Magnetization steps of spins 1/2 on a heptagonal trapezohedron

All 16 sites have spin s = 1/2. H = Σ J Sᵢ·Sⱼ over 28 bonds:
J = 1 on the path 1–2–…–14, 1–14, 1–15, 2–16, 3–15, 4–16, 5–15, 6–16, 7–15, 8–16, 9–15, 10–16, 11–15, 12–16, 13–15, 14–16
Bound the lowest energy E(S) of each total spin. With M the total Sᶻ, which M are provably the ground state's in H − hM?

Bounds on E(S) are rounded outwards (lower ones down, upper ones up), and the largest ε is rounded up. Gaps, steps and percentages come from the printed numbers.

The polarized state has E(8) = 28×0.25 = 7. A magnon Σ uᵢS⁻ᵢ lowers this by ε if εuᵢ = Σⱼ J sⱼ(uᵢ − uⱼ). Here Σⱼ J sⱼ is 1.5 on {1…14} and 3.5 on {15,16}, which leads to ε(ε − 4)(ε² − 6ε + 7)(ε³ − 4ε² + (19/4)ε − 13/8)²(ε³ − 5ε² + (31/4)ε − 29/8)² = 0. The largest ε is the top root of ε² − 6ε + 7, just under 4.4143. Magnons are bosons whose hard cores and SᶻSᶻ repulsion (J > 0) only raise the energy, so E(8 − k) ≥ 7 − 4.4143k, and ε is the saturation field.

For S = 6, split H − (84/19)M into solvable pieces and their symmetry images, whose minima add up to a lower bound. S(A) sums the spins on the sites A, and a ⊗ b → c gives the sizes of two spins and of their sum. M′ is a piece's own M:
  S₁·S₂ − M′ is least at 1/2 ⊗ 1/2 → 0: −3/4 − 1×0 = −3/4 [14 images]
  (1/19) S₁₅·S(1,5,9) − (2/19)M′ is least at 1/2 ⊗ 3/2 → 1: (1/19)×(−5/4) − (2/19)×1 = −13/76 [14 images]
  (4/19) S₁₅·S(1,3,7,11) − (10/19)M′ is least at 1/2 ⊗ 2 → 3/2: (4/19)×(−3/2) − (10/19)×(3/2) = −21/19 [14 images]
Bonds in several pieces get their full J: 4×4/19 + 3×1/19 = 1 on 1–15 (and bonds equivalent by symmetry). The pieces' fields total 2×1 + 4×10/19 + 3×2/19 = 84/19 on 1…14; 7×10/19 + 7×2/19 = 84/19 on 15, 16. The sum is −14×3/4 − 14×13/76 − 14×21/19 = −539/19, so at M = S, E(S) ≥ −539/19 + (84/19)S.

A moment bound minimizes ⟨H⟩ requiring only ⟨O†O⟩ ≥ 0 for spin polynomials O of a given degree (at degree 3, scalars and vectors on connected sites), and that S² acts as S(S+1) in the moments used. From degree 2 it also uses two facts about a sector's lowest state: ⟨[H, Sᵢ·Sⱼ×Sₖ]⟩ = 0, and ⟨[O, [H, O]]⟩ ≥ 0 for O = Σ c Sᵢ·Sⱼ. At S = 6 the sizes are 10 (<0.1 s), 250 (0.5 s) and 1100 (3 s) moments. Certified bounds on E(S), with the pieces retuned for each S:
S | multiplets | magnons ≥ | pieces ≥ | degree 1 ≥ | degree 2 ≥ | degree 3 ≥ | trial ≤
7 | 15 | 2.585 | 2.578 | −10.962 | 2.585 | 2.585 | 2.586
6 | 104 | −1.829 | −1.843 | −13.527 | −1.478 | −1.468 | −1.466
5 | 440 | −6.243 | −5.134 | −15.691 | −3.793 | −3.727 | −3.706
4 | 1260 | −10.658 | −7.500 | −17.475 | −5.822 | −5.728 | −5.671
3 | 2548 | −15.072 | −9.250 | −18.892 | −7.517 | −7.413 | −7.337
2 | 3640 | −19.486 | −11.000 | −19.948 | −8.815 | −8.718 | −8.648
1 | 3432 | −23.901 | −11.000 | −20.650 | −9.668 | −9.594 | −9.544
0 | 1430 | −28.315 | −11.000 | −21.001 | −10.047 | −10.004 | −9.993

Relative to the spectrum's width, about 7 + 9.993 = 16.993, the worst gaps to the trial energies are 108% for magnons (at S = 0), 14% for pieces (at S = 2), 80% for degree 1 (at S = 7), 1.1% for degree 2 (at S = 3) and 0.45% for degree 3 (at S = 3).

M = S is lowest wherever its trial energy − hS is below the lower bound − hS′ of every other spin S′. That proves these steps below saturation:
  M = 0 between h = 0 and −9.594 + 9.993 = 0.399
  M = 1 between h = −9.544 + 10.004 = 0.46 and −8.718 + 9.544 = 0.826
  M = 2 between h = −8.648 + 9.594 = 0.946 and −7.413 + 8.648 = 1.235
  M = 3 between h = −7.337 + 8.718 = 1.381 and −5.728 + 7.337 = 1.609
  M = 4 between h = −5.671 + 7.413 = 1.742 and −3.727 + 5.671 = 1.944
  M = 5 between h = −3.706 + 5.728 = 2.022 and −1.468 + 3.706 = 2.238
  M = 6 between h = −1.466 + 3.727 = 2.261 and 2.585 + 1.466 = 4.051
  M = 7 between h = 2.586 + 1.468 = 4.054 and 7 − 2.586 = 4.414
The widest of these, at 3/4 of the full M, spans 41% of the saturation field. The graph is bipartite, so Lieb–Mattis gives S = 0 at h = 0 without any numerics.